Density-matrix bounds for H₂SiCl as its Si–H bonds stretch, (5e, 5o)

The model geometry is Cs, with these bond lengths in Å: Si–Cl 2.07; each Si–H 1.50. Angles: H1–Si–H2 111°, H1–Si–Cl 109°. From there Si–H1 and Si–H2 are set to r = 1.3, 1.5, 1.8, 2.2, 2.5, 3 and 3.7 Å, the pieces moving rigidly. At each point H is the Coulomb Hamiltonian of 5 electrons in the 5 natural orbitals of a ²A′ CASSCF/def2-SVP solution, with 14 inner orbitals (11 a′, 3 a″) kept full. This finite model is defined by its integrals in double precision, and its lower bounds say nothing about the continuum.

Orbitals at 1.5 Å (Cs labels; main atomic weights):
1 (a′): σ(Si–H); H 1s 49%, Si 3s 35%
2 (a″): σ(Si–H); H 1s 59%, Si 3p 38%
3 (a′): on Si; Si 3p 70%, Si 3s 20%
4 (a′): σ*(Si–H); H 1s 45%, Si 3s 25%
5 (a″): σ*(Si–H); Si 3p 51%, H 1s 39%

E(r) is H's lowest doublet eigenvalue, in millihartree (mEh) from −749.360 hartree. The correlation energy will mean its depth below Φ, the high-spin determinant of these orbitals with most weight in that state. How do the lower bounds hold up along this path, and what do they prove about its shape?

Energy bounds are rounded outwards (lower ones down, upper ones up). The gaps and percentages that follow come from the printed numbers, and are rounded up where marked ≤.

⟨H⟩ is linear in the one- and two-electron density matrices (the moments), so its minimum under conditions that every state obeys is a lower bound, here certified in interval arithmetic. The minimizing moments are called the optimum. With annihilators a, occupations n = a†a and their total N, ⟨B†B⟩ ≥ 0 for any linear combination B of monomials aa (D), a†a† (Q) or a†a (G). For aaa (T1) or a†aa (T2), the three-electron terms cancel in ⟨B†B + BB†⟩ ≥ 0. With S_z = S = 1/2, the sum rules are ⟨X(N↑ − 3)⟩ = ⟨X(N↓ − 2)⟩ = ⟨XS₊⟩ = 0 for X = 1 or a†a.

Full CI gives the trial state Ψ (²A′), which is numerically exact, so the gaps below are the lower bounds' own slack.
r | natural occupations | weight of Φ | correlation energy | E ≤
1.3 Å | 1.99 1.98 1.00 0.01 0.01 | 0.99 | 22.7 | 7.199
1.5 Å | 1.98 1.98 1.00 0.02 0.02 | 0.98 | 28.7 | −28.317
1.8 Å | 1.97 1.95 1.00 0.05 0.03 | 0.95 | 42.7 | 6.910
2.2 Å | 1.93 1.86 1.01 0.11 0.09 | 0.87 | 73.7 | 83.929
2.5 Å | 1.92 1.75 1.01 0.18 0.14 | 0.78 | 100 | 124.769
3 Å | 1.94 1.54 1.00 0.44 0.08 | 0.65 | 141 | 156.253
3.7 Å | 1.95 1.26 1.00 0.74 0.05 | 0.49 | 203 | 167.587
At 3.7 Å, Φ is a poor reference. It may lie well above the Hartree–Fock determinant, which would make the relative gaps there look smaller.

Lower bounds, with each gap as a share of the correlation energy:
r | DQ | DQG | DQG+T1 | DQG+T1+T2
1.3 Å | −2.47 (43%) | 6.391 (3.6%) | 7.188 (0.048%) | 7.198 (≤ 0.0045%)
1.5 Å | −39.70 (40%) | −29.233 (3.2%) | −28.335 (0.063%) | −28.318 (≤ 0.0035%)
1.8 Å | −12.20 (45%) | 5.445 (3.4%) | 6.853 (0.13%) | 6.909 (≤ 0.0024%)
2.2 Å | 51.9 (43%) | 80.83 (4.2%) | 83.697 (0.31%) | 83.916 (0.018%)
2.5 Å | 75.0 (50%) | 120.22 (4.5%) | 124.385 (0.38%) | 124.731 (0.038%)
3 Å | 62.2 (67%) | 151.41 (3.4%) | 155.877 (0.27%) | 156.217 (0.026%)
3.7 Å | 60.3 (53%) | 164.46 (1.5%) | 167.494 (0.046%) | 167.578 (0.0044%)
mean seconds | 0.07 | 0.1 | 0.2 | 0.9

Next is the DQG optimum, uncertified. An eigenvalue is the least value of a condition's mean square over B with coefficients of norm 1 (– if above −10⁻⁵). At 3.7 Å another doublet is so close that the optimum may resemble a mixture of states.
r | DQG gap | largest difference from Ψ's occupations | T1 eigenvalue | T2 eigenvalue | gap closed by T1
1.3 Å | 0.808 | 0.0010 | −0.0013 | −0.0021 | 99%
1.5 Å | 0.916 | 0.0011 | −0.0018 | −0.0027 | 98%
1.8 Å | 1.465 | 0.0022 | −0.0037 | −0.0056 | 96%
2.2 Å | 3.099 | 0.0099 | −0.013 | −0.018 | 93%
2.5 Å | 4.549 | 0.015 | −0.019 | −0.029 | 92%
3 Å | 4.843 | 0.021 | −0.022 | −0.031 | 92%
3.7 Å | 3.127 | 0.018 | −0.022 | −0.028 | 97%

At 1.5 Å, Ψ has the leading weights |22100⟩ 0.979, |11111⟩ 0.0071, |20120⟩ 0.0038 (digits are occupations of that point's natural orbitals, in order). The DQG optimum violates T1, for example on orbitals 2 [σ(Si–H)], 3 [on Si] and 4, 5 [σ*(Si–H)]. Take B₁ = a₅↓a₃↓a₂↑ and B₂ = a₅↓a₄↓a₂↑ (braces are anticommutators).
rounded mean of | Ψ | DQG
{B₁†, B₁} = n₂↑n₃↓n₅↓ + (1−n₂↑)(1−n₃↓)(1−n₅↓) = 1 − n₂↑ − n₃↓ − n₅↓ + n₂↑n₃↓ + n₂↑n₅↓ + n₃↓n₅↓ | 0.0058 | 0.0042
{B₂†, B₂} = n₂↑n₄↓n₅↓ + (1−n₂↑)(1−n₄↓)(1−n₅↓) | 0.0019 | 0.0016
{B₁†, B₂} = [n₂↑n₅↓ − (1−n₂↑)(1−n₅↓)]a†₃↓a₄↓ = −(1 − n₂↑ − n₅↓)a†₃↓a₄↓ | 0.0032 | 0.0039
In the last column the cross term's size exceeds the Cauchy–Schwarz limit √(0.0042×0.0016) = 0.0026. For B = B₁ − B₂, ⟨B†B + BB†⟩ = 0.0042 + 0.0016 − 2×0.0039 = −0.0020, against 0.0013 in Ψ. Alone, this 2×2 block gives E ≥ −29.160, closing 8.0% of the gap.

That optimum also violates T2, for example on orbitals 1, 2 [σ(Si–H)]. For B = a†₂↑a₂↓a₁↓, {B†, B} = n₁↓(1−n₂↑)n₂↓ + (1−n₁↓)n₂↑(1−n₂↓) = n₂↑ − n₁↓n₂↑ + n₁↓n₂↓ − n₂↑n₂↓ has the mean 0.0001 in Ψ, but −0.0006 in that optimum. Alone, this inequality gives E ≥ −29.218, closing 1.6% of the gap.

At 3 Å, where the DQG gap is largest in mEh, Ψ has the leading weights |22100⟩ 0.653, |21110⟩ 0.177, |20120⟩ 0.115. The DQG optimum violates T1, for example on orbitals 1 [on Si], 2 [σ(Si–H)], 4 [σ*(Si–H)] and 5 [Si 3p]. Take B₁ = a₅↑a₂↓a₁↓ and B₂ = a₅↓a₄↑a₁↓.
rounded mean of | Ψ | DQG
{B₁†, B₁} = n₁↓n₂↓n₅↑ + (1−n₁↓)(1−n₂↓)(1−n₅↑) = 1 − n₁↓ − n₂↓ − n₅↑ + n₁↓n₂↓ + n₁↓n₅↑ + n₂↓n₅↑ | 0.005 | 0.005
{B₂†, B₂} = n₁↓n₄↑n₅↓ + (1−n₁↓)(1−n₄↑)(1−n₅↓) | 0.007 | 0.001
{B₁†, B₂} = [n₁↓ + (1−n₁↓)]a†₂↓a†₅↑a₅↓a₄↑ = a†₂↓a†₅↑a₅↓a₄↑ | −0.001 | 0.012
In the last column the cross term's size exceeds the Cauchy–Schwarz limit √(0.005×0.001) = 0.002. For B = B₁ − B₂, ⟨B†B + BB†⟩ = 0.005 + 0.001 − 2×0.012 = −0.018, against 0.014 in Ψ. Alone, this 2×2 block gives E ≥ 151.63, closing 4.5% of the gap.

That optimum also violates T2, for example on orbitals 1 [on Si], 2 [σ(Si–H)] and 4 [σ*(Si–H)]. Take B₁ = n₁↑a₂↓, B₂ = n₁↓a₂↓ and B₃ = a†₁↑a₄↑a₁↓.
rounded mean of | Ψ | DQG
{B₁†, B₁} = n₁↑n₂↓ + n₁↑(1−n₂↓) = n₁↑ | 0.972 | 0.962
{B₂†, B₂} = n₁↓n₂↓ + n₁↓(1−n₂↓) | 0.969 | 0.959
{B₃†, B₃} = (1−n₁↑)n₁↓n₄↑ + n₁↑(1−n₁↓)(1−n₄↑) | 0.007 | −0.001
{B₁†, B₂} = n₁↑n₁↓n₂↓ + n₁↑n₁↓(1−n₂↓) = n₁↑n₁↓ | 0.966 | 0.958
{B₁†, B₃} = −a†₁↑a†₂↓a₁↑a†₁↑a₄↑a₁↓ = −a†₁↑a†₂↓a₄↑a₁↓ | 0.001 | −0.007
{B₂†, B₃} = −a†₁↑a₄↑a₁↓a†₁↓a†₂↓a₁↓ = a†₁↑a†₂↓a₄↑a₁↓ | −0.001 | 0.007
The last column's −0.001 for B₃ is already impossible, and the cross terms make it worse. For B = B₁ − B₂ + B₃, ⟨B†B + BB†⟩ = 0.962 + 0.959 − 0.001 − 2×0.958 − 2×0.007 − 2×0.007 = −0.024, against 0.020 in Ψ. Alone, this 3×3 block gives E ≥ 151.60, closing 3.9% of the gap.

At 3.7 Å, Ψ has the leading weights |22100⟩ 0.494, |20120⟩ 0.246, |21110⟩ 0.231. The DQG optimum violates T2, for example on orbitals 1 [on Si], 2 [σ(Si–H)], 4 [σ*(Si–H)] and 5 [Si 3p]. Take B₁ = a†₄↑a₅↑a₁↓ and B₂ = a†₂↓a₅↓a₁↓.
rounded mean of | Ψ | DQG
{B₁†, B₁} = n₁↓(1−n₄↑)n₅↑ + (1−n₁↓)n₄↑(1−n₅↑) = n₄↑ − n₁↓n₄↑ + n₁↓n₅↑ − n₄↑n₅↑ | 0.001 | 0.005
{B₂†, B₂} = n₁↓(1−n₂↓)n₅↓ + (1−n₁↓)n₂↓(1−n₅↓) | 0.002 | 0.001
{B₁†, B₂} = −[n₁↓ + (1−n₁↓)]a†₂↓a†₅↑a₅↓a₄↑ = −a†₂↓a†₅↑a₅↓a₄↑ | 0.000 | 0.014
In the last column the cross term's size exceeds the Cauchy–Schwarz limit √(0.005×0.001) = 0.002. For B = B₁ − B₂, ⟨B†B + BB†⟩ = 0.005 + 0.001 − 2×0.014 = −0.022, against 0.003 in Ψ. Alone, this 2×2 block, the better of two tried, gives E ≥ 164.82, closing 12% of the gap.

One point's lower bound and another's upper bound enclose E(3.7 Å) − E(1.5 Å), which the trial energies put at 195.904.
conditions | at least | at most | width over that
DQG | 164.46 − (−28.317) = 192.777 | 167.587 − (−29.233) = 196.82 | 2.1%
DQG+T1 | 167.494 − (−28.317) = 195.811 | 167.587 − (−28.335) = 195.922 | 0.057%
DQG+T1+T2 | 167.578 − (−28.317) = 195.895 | 167.587 − (−28.318) = 195.905 | 0.0051%
DQ proves that 1.5 Å is the lowest of these points in this orbital space.